Barta's bound for the Heisenberg model on a 16-site fragment of the square lattice

For 16 spins 1/2, H = Σ Sᵢ·Sⱼ over 20 bonds: 1–2, 1–5, 2–6, 3–4, 3–7, 4–5, 4–8, 5–6, 6–9, 7–8, 8–11, 9–10, 9–13, 10–14, 11–12, 11–15, 12–13, 12–16, 13–14, 15–16. Bound the lowest energy E with total Sᶻ = 0, and the step from E to the lowest energy with Sᶻ = 1.

Bounds are rounded outwards (lower ones down, upper ones up) unless marked “about”. Errors and the step's range come from the printed bounds.

Rotating the sublattice {1,4,6,7,10,11,13,16} by π about z (Marshall) makes every exchange element −1/2, so E ≥ min Hψ/ψ for any ψ > 0 on the 12,870 configurations with 8 spins down. By Lieb–Mattis the ground state has spin (8 − 8)/2 = 0, so E is its energy. If a counts antiparallel bonds, ψ = 1 has Hψ/ψ = 5 − a. As a is at most 20 and averages 20×2×8×8/(16×15) = 32/3, −15 ≤ E ≤ −5.666.

Take ψ = tᵃ with t = 1.34. Exchanging an antiparallel bond's spins adds −½t^(the change in a) to the diagonal energy. The worst configuration at each a:
a | configurations | down spins of the worst | Hψ/ψ
20 | 2 | {2,3,5,8,9,12,14,15} | −5 − ½(4t⁻² + 8t⁻³ + 8t⁻⁴) ≥ −9.017
18 | 20 | {1,4,6,7,10,12,13,15} | −4 − ½(1 + 4t⁻¹ + 6t⁻² + 4t⁻³ + 3t⁻⁴) ≥ −8.960
17 | 32 | {1,4,6,7,10,11,12,13} | −3.5 − ½(t³ + t + t⁻¹ + 5t⁻² + 5t⁻³ + 4t⁻⁴) ≥ −8.798
16 | 146 | {2,4,5,7,10,12,13,15} | −3 − ½(4 + 8t⁻¹ + 4t⁻²) ≥ −9.099
15 | 320 | {2,3,5,8,10,11,12,13} | −2.5 − ½(2t³ + 1 + 4t⁻¹ + 5t⁻² + 2t⁻³ + t⁻⁴) ≥ −8.862
14 | 696 | {2,3,4,5,10,12,13,15} | −2 − ½(t⁴ + t² + 3 + 6t⁻¹ + 3t⁻²) ≥ −9.085
13 | 1248 | {1,6,7,8,10,11,12,13} | −1.5 − ½(t⁴ + 2t³ + t² + 2t⁻¹ + 4t⁻² + 2t⁻³ + t⁻⁴) ≥ −8.847
12 | 1864 | {1,3,6,8,9,10,11,15} | −1 − ½(2t⁴ + 2t² + 2 + 4t⁻¹ + 2t⁻²) ≥ −9.070
11 | 2400 | {2,6,7,8,9,11,12,14} | −0.5 − ½(2t⁴ + t³ + 2t² + t + t⁻¹ + 3t⁻² + t⁻³) ≥ −8.810
10 | 2472 | {2,3,6,8,9,10,11,15} | −½(3t⁴ + 3t² + 1 + 2t⁻¹ + t⁻²) ≥ −9.055
9 | 1792 | {2,6…12} | 0.5 − ½(2t⁴ + t³ + 4t² + t + 1) ≥ −8.689
8 | 988 | {2,6…11,15} | 1 − ½(4t⁴ + 4t²) ≥ −9.040
7 | 512 | {1,2,5,6,7,8,11,12} | 1.5 − ½(t⁴ + t³ + 4t² + t) ≥ −5.577
6 | 264 | {2,3,4,6…10} | 2 − ½(2t⁴ + 4t²) ≥ −4.816
5 | 96 | {3…10} | 2.5 − ½(2t⁴ + 2t³ + t²) ≥ −4.029
4 | 14 | {3,4,7,8,9,10,13,14} | 3 − ½(4t⁴) ≥ −3.449
2 | 4 | {1…8} | 4 − ½(2t⁴) ≥ 0.775
So E ≥ −9.099. Raising t worsens the row a = 14, and lowering it a = 16. Numerically, those values of a hold 14% and 18% of the true state's weight.

For comparison, H is the sum of the stars of 2 and 3 bonds around {1,4,6,7,10,11,13,16}, with the minima −(2 + 2)/4 and −(3 + 2)/4, so E ≥ −4×1 − 4×1.25 = −9.

The eigenvector certifies −8.38063 ≤ E ≤ −8.38062. Barta's and Rayleigh's bounds, each optimized, with parameters counted after symmetry and errors relative to that upper end:
  tᵃ (1 parameter): −9.091 (8.5%) and −7.828 (6.6%)
  a factor per bond (4 parameters): −8.920 (6.4%) and −7.910 (5.6%)
  + pairs at distance 2 (7 parameters, 0.1 s): −8.778 (4.7%) and −8.291 (1.1%)
  + all pairs (18 parameters, 0.2 s): −8.608 (2.7%) and −8.354 (0.32%)
Rayleigh's best t is about 1.540, and at its unrounded value Barta's bound is about −15.0.

With 7 spins down, such functions give [−8.095, −7.79]. So by them alone the singlet–triplet gap lies between −8.095 + 8.354 = 0.259 and −7.79 + 8.608 = 0.818. That sector's eigenvector certifies [−7.81442, −7.81441], and the two eigenvectors narrow the difference to [0.5662, 0.56622].